Vibrational levels v = 0 to 6 of ²⁰⁵Tl⁷⁸Se

The ²Σ⁺ state of ²⁰⁵Tl⁷⁸Se, not rotating and with electron spin ignored, is modelled in cm⁻¹ on the whole line by

H = −0.6718 d²/dx² + V, V = 14710y² + 200y³ + 1900y⁴ + 1000y⁵ + 1600y⁶, y = 1 − e⁻ˣ < 1.

Here x = 1.5(r − 2.514) for a bond length r in Å, and the reduced mass 56.456 u gives the kinetic coefficient K = 0.6718. V was fitted to CCSD(T)/def2-TZVPP energies from 2.33 to 2.83 Å (rms error 0.2 cm⁻¹ about its unrounded minimum) and made to keep a single well outside that range; the rounded numbers define H.

Enclose the eigenvalues E₀ < … < E₆. Could a single Morse curve have these 7 levels? All claims are about this model, not about experiment.

Bounds, including derived ones and any figure marked "at least", are rounded outwards (lower ones down, upper ones up). Unless stated otherwise, widths and differences come from the printed numbers.

A lower bound on E₆ from a trial function needs one on E₇ first. The Morse curve M = 14900(y + 0.0004)² − 6 lies under V, since V − M ≈ 5.998 − 11.92y − 190y² + 200y³ + 1900y⁴ + 1000y⁵ + 1600y⁶ is never negative for y ≤ 1 (Sturm's theorem). Its levels, 200.1782(v + ½) − 0.6718(v + ½)² − 6, are lower bounds by the min–max principle: E₀ ≥ 93.9, E₁ ≥ 292.7, E₂ ≥ 490.2, E₃ ≥ 686.3, E₄ ≥ 881.1, E₅ ≥ 1074.6, E₆ ≥ 1266.7 and E₇ ≥ 1457.5.

As trial functions take φ_v = exp(−(148.37 − v)x − 148.8e⁻ˣ) L_v^(296.74 − 2v)(297.6e⁻ˣ), with L a Laguerre polynomial. They are the eigenfunctions of a Morse curve close to 14875(y + 0.00047)², and their mean energies ε and variances σ² are rational. Kato's inequalities, ε − σ²/(β − ε) ≤ E_v ≤ ε + σ²/(ε − α) for E_(v−1) ≤ α < ε < β ≤ E_(v+1), pass each level's best bound so far to its neighbour. Going down, the first step is 1270.42112 − 6.8691/(1457.5 − 1270.42112) for E₆. Going up from E₀ ≤ 99.3125, the first step is 297.07889 + 1.9824/197.76639 for E₁.

v | ε | σ² | lower | upper
0 | 99.31245 | 0.8601 | 99.3081 | 99.3125
1 | 297.07889 | 1.9824 | 297.0688 | 297.0890
2 | 493.80031 | 2.6656 | 493.7866 | 493.8139
3 | 689.48613 | 2.7184 | 689.4721 | 689.5001
4 | 884.14559 | 2.5781 | 884.1322 | 884.1589
5 | 1077.78767 | 3.3543 | 1077.7702 | 1077.8050
6 | 1270.42112 | 6.8691 | 1270.3843 | 1270.4568

Lehmann's method uses all functions at once: if (H − λ)(H − 1457.5) is negative on a j-dimensional space, at least j levels lie between λ and 1457.5, and as at most 7 lie below that, E_(7−j) > λ. Take exp(−(142.37 + k)x − 148.8e⁻ˣ) for k = 0, …, N − 1, which span φ₀ to φ₆ at N = 7. With Ritz values from above, the widths for some of the levels, in parts per million of the fundamental (197.8 cm⁻¹), are as follows. The first row is the table above, and the others are taken before rounding. Only the first row's time includes optimizing the exponents.

functions | E₀ | E₁ | E₃ | E₄ | E₅ | E₆ | time
one each | 22 | 100 | 140 | 130 | 180 | 370 | 800 ms
N = 7 | <0.001 | 0.0050 | 0.80 | 13 | 35 | 160 | 7 ms
N = 11 | <0.001 | <0.001 | <0.001 | <0.001 | 0.0035 | 5.7 | 10 ms
N = 15 | <0.001 | <0.001 | <0.001 | <0.001 | <0.001 | <0.001 | 20 ms

For v = 3 and 4, ε is provably below E_v (by up to 0.00088), so the mean alone would have been a false upper bound. The best of these enclosures for ²⁰⁵Tl⁷⁸Se, rounded outwards, are:

v | E_v | E_v − 2E_(v−1) + E_(v−2)
0 | [99.30895, 99.30896] | –
1 | [297.07610, 297.07611] | –
2 | [493.79948, 493.79949] | [−1.04379, −1.04375]
3 | [689.48701, 689.48702] | [−1.03587, −1.03583]
4 | [884.14625, 884.14626] | [−1.02831, −1.02827]
5 | [1077.78436, 1077.78437] | [−1.02115, −1.02111]
6 | [1270.40815, 1270.40816] | [−1.01434, −1.01430]

A Morse spectrum has equal second differences, so these levels are not one. Extrapolating it from the lowest three gives 15E₂ − 24E₁ + 10E₀ for v = 6. That lies in [1270.25506, 1270.25555], and is too low by at least 0.15 cm⁻¹.

Gaps and ratios use the printed bounds unless stated. Intermediate decimals and uncertified values are each rounded from full precision.